Bounds on the magnetization of the Hubbard model with correlated hopping on a branched chain with five sites per cell at n = 1

Spin-½ electrons move on an infinite one-dimensional lattice with sites A, B, C, D and E in each cell. Each cell's bonds, with the far end's cell offset in brackets, are of three types:
  α: A–D, D–A(1)
  β: A–E
  γ: B–E, C–E
Coordination numbers are 3 for A and E, 1 for B and C, and 2 for D.

  H = Σ_bonds [−t T_ij + κ(X_ij + X_ji)] + Σ_sites U d_i,

with T_ij = Σ_σ (c†_iσ c_jσ + h.c.), n_i = n_i↑ + n_i↓, d_i = n_i↑ n_i↓ and X_ij = Σ_σ (c†_iσ c_jσ + h.c.) n_i,−σ. Here t = 1, κ = −0.5 and U = 4. There is n = 1 electron per site. Let m be twice the total Sᶻ per site, and e(m) the lowest energy per site at that m. How large can m be in a ground state, with and without a field term −b m?

Bounds are rounded outwards (lower ones down, upper ones up), and the lines' intercepts down; a tiny safety margin can shift even round values. Percentages come from the printed numbers, and the percentage of saturation is rounded up.

Lower bounds come from Anderson's argument. In a symmetry-averaged state equivalent terms have equal means, so one cell of H − μ Σ n_i − 2bSᶻ has the same mean as any cluster operator h with the same total coefficient for each type of term. That mean is at least the lowest level of h over all particle numbers. The equivalent sites are B ~ C. The coefficients are optimized on the sites A0 B0 D0 E0, and then on A0 D0 A1 B1 C1 D1 E1 A2, there with T_ij and S_i·S_j allowed on further pairs (S_i the spin at i), in 10 s a point. Sites are named by position, so B1 is site B of cell 1. Upper bounds are from matrix-product states of bond dimension up to 56. The gap between the two is given relative to the energy 1.0240 that the lowest trial state gains over uncorrelated sites, filled at random so as to minimize just the on-site terms. These have energy 0.

At m = 1/5, with sites numbered from 1 as listed, the coefficients on four sites, at μ = 1.963 and b = 1.235, round to
  h = −2 T_13 − T_14 − 2 T_24 − X_13 − X_31 − 0.5 X_14 − 0.5 X_41 − X_24 − X_42 + 4 d_1 + 8 d_2 + 4 d_3 + 4 d_4 − 1.963 n_1 − 3.926 n_2 − 1.963 n_3 − 1.963 n_4 − 2.47 Sᶻ_1 − 4.94 Sᶻ_2 − 2.47 Sᶻ_3 − 2.47 Sᶻ_4.
With 0, 1, 2, … electrons the lowest levels are about 0.00, −7.42, −12.71, −16.41, −18.469, −18.468, −16.40, −9.22, 0.37. The proved minimum gives e ≥ [−18.4690 + 1.963 × 5 + 1.235]/5 = −1.4838.

At m = 13/15, the coefficients on four sites, at μ = 0.94 and b = 2.46, round to
  h = −2 T_13 − T_14 − 2 T_24 − X_13 − X_31 − 0.5 X_14 − 0.5 X_41 − X_24 − X_42 + 4 d_1 + 8 d_2 + 4 d_3 + 4 d_4 − 0.94 n_1 − 1.88 n_2 − 0.94 n_3 − 0.94 n_4 − 4.92 Sᶻ_1 − 9.84 Sᶻ_2 − 4.92 Sᶻ_3 − 4.92 Sᶻ_4.
The levels are about 0.00, −7.78, −13.28, −15.93, −17.000, −16.17, −12.35, −2.70, 10.60. The proved minimum gives e ≥ [−17.0001 + 0.94 × 5 + 2.46 × 13/3]/5 ≥ −0.3281. A separate certificate, not shown, has less rounded coefficients, and its own minimum over all particle numbers gives −0.3275.

The table's other lower bounds, including all those on 8 sites, come from separate certificates that are not shown. Unless stated otherwise, what follows uses the better lower bound in each row. Full polarization is m = 1. Each certificate holds at every m, as a line of slope b below e(m).
m | lower bound, 4 sites | lower bound, 8 sites | upper bound | gap | the better bound's line
0 | −1.6727 | −1.0672 | −1.0194 | 4.7% | −1.0672
1/5 | −1.4838 | −1.0663 | −1.0240 | 4.1% | −1.0707 + 0.022m
2/5 | −1.2369 | −0.9556 | −0.9190 | 3.6% | −1.35 + 0.986m
3/5 | −0.9825 | −0.7358 | −0.7270 | 0.86% | −1.4594 + 1.206m
4/5 | −0.4913 | −0.4116 | −0.3868 | 2.4% | −1.8588 + 1.809m
13/15 | −0.3275 | −0.2776 | −0.2625 | 1.5% | −2.0812 + 2.081m
The fully polarized state is a single product state, with e(1) = 0 exactly.

Without a field, no line may lie above a trial energy at the ground state's m. Here the state with m = 1/5 reaches −1.0240, so m ≤ (−1.0240 + 1.3500)/0.986 ≤ 0.34. That is 34% of saturation at most. By convexity and spin reversal e(0) is the minimum, so full polarization costs at least 0.0000 + 1.0240 = 1.024 and at most 0.0000 + 1.0672 = 1.0672 per site. To beat the state with m = 13/15, saturation needs b ≥ (0.0000 + 0.2625)/(2/15) ≥ 1.968.

In a field, m minimizes e − bm. A line a + sm and a trial value Φ of e − bm then require a + (s − b)m ≤ Φ.
  At b = 0.4 the state with m = 1/5 reaches −1.1040, so m ≥ (−1.1040 + 1.0672)/(0 − 0.4) ≥ 0.09 and m ≤ (−1.1040 + 1.3500)/(0.986 − 0.4) ≤ 0.42.
  At b = 0.8 the state with m = 2/5 reaches −1.2390, so m ≥ (−1.2390 + 1.0707)/(0.022 − 0.8) ≥ 0.21 and m ≤ (−1.2390 + 1.4594)/(1.206 − 0.8) ≤ 0.55.
  At b = 1.2 the state with m = 3/5 reaches −1.4470, so m ≥ (−1.4470 + 1.3500)/(0.986 − 1.2) ≥ 0.45 and m ≤ (−1.4470 + 1.8588)/(1.809 − 1.2) ≤ 0.68.
  At b = 1.7 the state with m = 3/5 reaches −1.7470, so m ≥ (−1.7470 + 1.4594)/(1.206 − 1.7) ≥ 0.58 and m ≤ (−1.7470 + 2.0812)/(2.081 − 1.7) ≤ 0.88.

Convexity also brackets the field that holds a given m between chords (lower limits under 0.01 are left out):
  m = 1/5: b ≤ (−0.9190 + 1.0663)/0.2 ≤ 0.74
  m = 2/5: b ≥ (−0.9556 + 1.0240)/0.2 ≥ 0.34 and b ≤ (−0.7270 + 0.9556)/0.2 ≤ 1.15
  m = 3/5: b ≥ (−0.7358 + 0.9190)/0.2 ≥ 0.91 and b ≤ (−0.3868 + 0.7358)/0.2 ≤ 1.75
  m = 4/5: b ≥ (−0.4116 + 0.7270)/0.2 ≥ 1.57 and b ≤ (0.0000 + 0.4116)/0.2 ≤ 2.06
  m = 13/15: b ≥ (−0.2776 + 0.7270)/(4/15) ≥ 1.68 and b ≤ (0.0000 + 0.2776)/(2/15) ≤ 2.09